Two-electron density-matrix bounds for triplet dichlorocarbene (CCl₂) with C–Cl1 at 2 Å, (8e, 7o)

The model geometry, chosen for the triplet, is C2v, with these bond lengths in Å: each C–Cl 1.68. Angle: Cl1–C–Cl2 128°. From there C–Cl1 is set to 2 Å, the pieces moving rigidly. H is the Coulomb Hamiltonian of 8 electrons in the 7 natural orbitals of a ³A″ CASSCF/def2-SVP solution, with 16 inner orbitals (12 a′, 4 a″) kept full. This finite model is defined by its integrals in double precision, and its lower bounds say nothing about the continuum.

Orbitals (Cs labels; main atomic weights):
1 (a′): in-plane π(C–Cl2); Cl2 3p 86%
2 (a′): σ(C–Cl2); Cl2 3p 56%, C 2s 26%
3 (a′): σ(C–Cl1); Cl1 3p 55%, C 2p 25%
4 (a′): on C; C 2p 50%, C 2s 31%
5 (a″): C 2pπ
6 (a′): σ*(C–Cl1); C 2p 45%, Cl1 3p 33%
7 (a′): σ*(C–Cl2); C 2p 44%, Cl2 3p 34%

The determinant Φ with occupations |2221100⟩ and unpaired spins up lies at −956.3975 hartree. E is H's lowest triplet eigenvalue, in millihartree (mEh) from there, and −E will be called the correlation energy. How closely does each positivity condition bound E, and what does it forbid?

Energy bounds are rounded outwards (lower ones down, upper ones up). The gaps and percentages that follow come from the printed numbers, and are rounded down where marked ≥.

⟨H⟩ is linear in the one- and two-electron density matrices (the moments), so its minimum under conditions that every state obeys is a lower bound, here certified in interval arithmetic. The minimizing moments are called the optimum. With annihilators a, occupations n = a†a and their total N, ⟨B†B⟩ ≥ 0 for any linear combination B of monomials aa (D), a†a† (Q) or a†a (G). For aaa (T1) or a†aa (T2), the three-electron terms cancel in ⟨B†B + BB†⟩ ≥ 0. With S_z = S = 1, the sum rules are ⟨X(N↑ − 5)⟩ = ⟨X(N↓ − 3)⟩ = ⟨XS₊⟩ = 0 for X = 1 or a†a. They fix 10 ↑↑, 15 ↑↓ and 3 ↓↓ electron pairs, and 1, 8 and 6 hole pairs. The 1,107 distinct moments fill blocks of these sizes.
operators | A′ | A″
D, Q, ΔS_z = 0 | 37 | 12
D, Q, ΔS_z = ±1 | 15 | 6
G, ΔS_z = 0 | 74 | 24
G, ΔS_z = ±1 | 37 | 12
T1, ΔS_z = ±1/2 | 96 | 51
T1, ΔS_z = ±3/2 | 20 | 15
T2, ΔS_z = ±1/2 | 330 | 160
T2, ΔS_z = ±3/2 | 96 | 51

H couples Φ by V = 119 mEh to a function with occupations |2201120⟩ that lies Δ = 937 above it, so those two alone reach about Δ/2 − √(V² + Δ²/4) = −15. Full CI (294 ³A″ functions) gives a state Ψ with the leading weights |2221100⟩ 0.945, |2201120⟩ 0.015, |2021102⟩ 0.0056, |2211110⟩ 0.0055, |2202110⟩ 0.0046, |2210120⟩ 0.0036 and occupations 1.991, 1.973, 1.942, 1.004, 1.000, 0.062, 0.029. Ψ proves E ≤ −56.2711 and is numerically exact, so a lower bound's gap to that is its own slack. Among cheaper upper bounds, CISD (123 functions) gives −54.33, CISDT (246 functions) gives −55.43 and CISDTQ (291 functions) gives −56.2532, with excitations counted by orbital occupations.

In the ladder, Pauli caps each spin orbital at one electron. An eigenvalue is the least value of a condition's mean square over B with coefficients of norm 1, and the last column has those below −10⁻⁵ of the next two conditions, at each optimum.
conditions | E ≥ | gap | gap over −E | seconds | eigenvalues
D | −3598 | 3541.7289 | 6294% | 1.1 | Q −2.9, G −12
D+Pauli | −2606 | 2549.7289 | 4531% | 1 | Q −1.0, G −5.2
DQ | −189.0 | 132.7289 | 236% | 1 | G −0.56, T1 −0.17
DG | −66.04 | 9.7689 | 17% | 1.4 | Q −0.016, T1 −0.017
DQG | −61.19 | 4.9189 | 8.7% | 1.6 | T1 −0.0055, T2 −0.0091
DQG+T1 | −57.653 | 1.3819 | 2.5% | 2.9 | T2 −0.0013
DQG+T2 | −56.4058 | 0.1347 | 0.24% | 17 | T1 −0.00002
DQG+T1+T2 | −56.4048 | 0.1337 | 0.24% | 17 | –

D alone lets orbital 3 [σ(C–Cl1)] hold 3.53 electrons, and Pauli closes 28% of the D gap.

The D+Pauli optimum violates Q, for example on orbitals 1 [in-plane π(C–Cl2)] and 2 [σ(C–Cl2)]. For B = a†₁↑a†₂↑, B†B = (1−n₁↑)(1−n₂↑) = 1 − n₁↑ − n₂↑ + n₁↑n₂↑ has the rounded mean 0.000 in Ψ, but −0.962 in that optimum. In all, Q closes 95% of the D+Pauli gap. Imposing this inequality alone gives E ≥ −2561, or 1.9% of the gain from Q. All of Q on these 2 orbitals gives E ≥ −2297, or 13% of that gain.

The DQ optimum violates G, for example on orbitals 1 [in-plane π(C–Cl2)] and 5 [C 2pπ]. For B = a†₁↑a₅↓, B†B = (1−n₁↑)n₅↓ = n₅↓ − n₁↑n₅↓ has the rounded mean 0.000 in Ψ, but −0.042 in that optimum. In all, G closes 96% of the DQ gap. Imposing this inequality alone gives E ≥ −188.4, or 0.5% of the gain from G. All of G on these 2 orbitals gives E ≥ −187.8, or 0.9% of that gain.

The DG optimum violates Q, for example on orbitals 4 [on C] and 5 [C 2pπ]. For B = a†₄↑a†₅↑, B†B = (1−n₄↑)(1−n₅↑) = 1 − n₄↑ − n₅↑ + n₄↑n₅↑ has the rounded mean 0.000 in Ψ, but −0.002 in that optimum. In all, Q closes 50% of the DG gap. Imposing this inequality alone gives E ≥ −65.99, or 1.0% of the gain from Q. All of Q on these 2 orbitals gives E ≥ −65.99, or 1.0% of that gain.

The DQG optimum violates T1, for example on orbitals 4 [on C] and 5 [C 2pπ]. For B = a₅↓a₅↑a₄↑ (braces are anticommutators), {B†, B} = n₄↑n₅↑n₅↓ + (1−n₄↑)(1−n₅↑)(1−n₅↓) = 1 − n₄↑ − n₅↑ − n₅↓ + n₄↑n₅↑ + n₄↑n₅↓ + n₅↑n₅↓ has the rounded mean 0.0000 in Ψ, but −0.0006 in that optimum. In all, T1 closes 72% of the DQG gap. Imposing this inequality alone gains next to nothing. All of T1 on these 2 orbitals gains next to nothing.

The DQG optimum violates T2, for example on orbitals 5 [C 2pπ] and 7 [σ*(C–Cl2)]. For B = a†₇↑a₅↓a₅↑, {B†, B} = n₅↑n₅↓(1−n₇↑) + (1−n₅↑)(1−n₅↓)n₇↑ = n₇↑ + n₅↑n₅↓ − n₅↑n₇↑ − n₅↓n₇↑ has the rounded mean 0.0000 in Ψ, but −0.0009 in that optimum. In all, T2 closes 97% of the DQG gap. Imposing this inequality alone gives E ≥ −61.17, or 0.4% of the gain from T2. All of T2 on these 2 orbitals gives E ≥ −61.17, or 0.4% of that gain.

The DQG+T1 optimum violates T2, for example on orbitals 1 [in-plane π(C–Cl2)] and 5 [C 2pπ]. For B = a†₁↓a₅↓a₅↑, {B†, B} = (1−n₁↓)n₅↑n₅↓ + n₁↓(1−n₅↑)(1−n₅↓) = n₁↓ − n₁↓n₅↑ − n₁↓n₅↓ + n₅↑n₅↓ has the rounded mean 0.0000 in Ψ, but −0.0004 in that optimum. In all, T2 closes 90% of the DQG+T1 gap. Imposing this inequality alone gives E ≥ −57.647, or 0.5% of the gain from T2. All of T2 on these 2 orbitals gives E ≥ −57.647, or 0.5% of that gain.

The optima's moments, here and above, are uncertified. In this selection, n with no arrow counts both spins, and S is an orbital's spin.
rounded mean of | Ψ | DQG+T1+T2 | DQG+T1 | DQG | DQ
n₁ | 1.991 | 1.991 | 1.988 | 1.986 | 1.824
n₂ | 1.973 | 1.973 | 1.972 | 1.970 | 1.881
n₃ | 1.942 | 1.942 | 1.940 | 1.938 | 1.862
n₄ | 1.004 | 1.004 | 1.005 | 1.004 | 1.062
n₅ | 1.000 | 1.000 | 0.999 | 1.000 | 1.023
n₆ | 0.062 | 0.062 | 0.065 | 0.069 | 0.193
n₇ | 0.029 | 0.029 | 0.031 | 0.034 | 0.154
a†₆↑a†₆↓a₃↓a₃↑ | −0.122 | −0.122 | −0.123 | −0.123 | −0.164
a†₇↑a†₇↓a₂↓a₂↑ | −0.075 | −0.076 | −0.078 | −0.082 | −0.178
a†₆↑a†₆↓a₂↓a₂↑ | −0.023 | −0.023 | −0.024 | −0.037 | −0.054
S₄·S₅ | 0.239 | 0.239 | 0.238 | 0.237 | 0.196

So −56.4048 ≤ E ≤ −56.2711. CISD provably holds at least 54.33/61.19 ≥ 88.7% of the correlation energy by DQG, and 54.33/56.4048 ≥ 96.3% by DQG+T1+T2.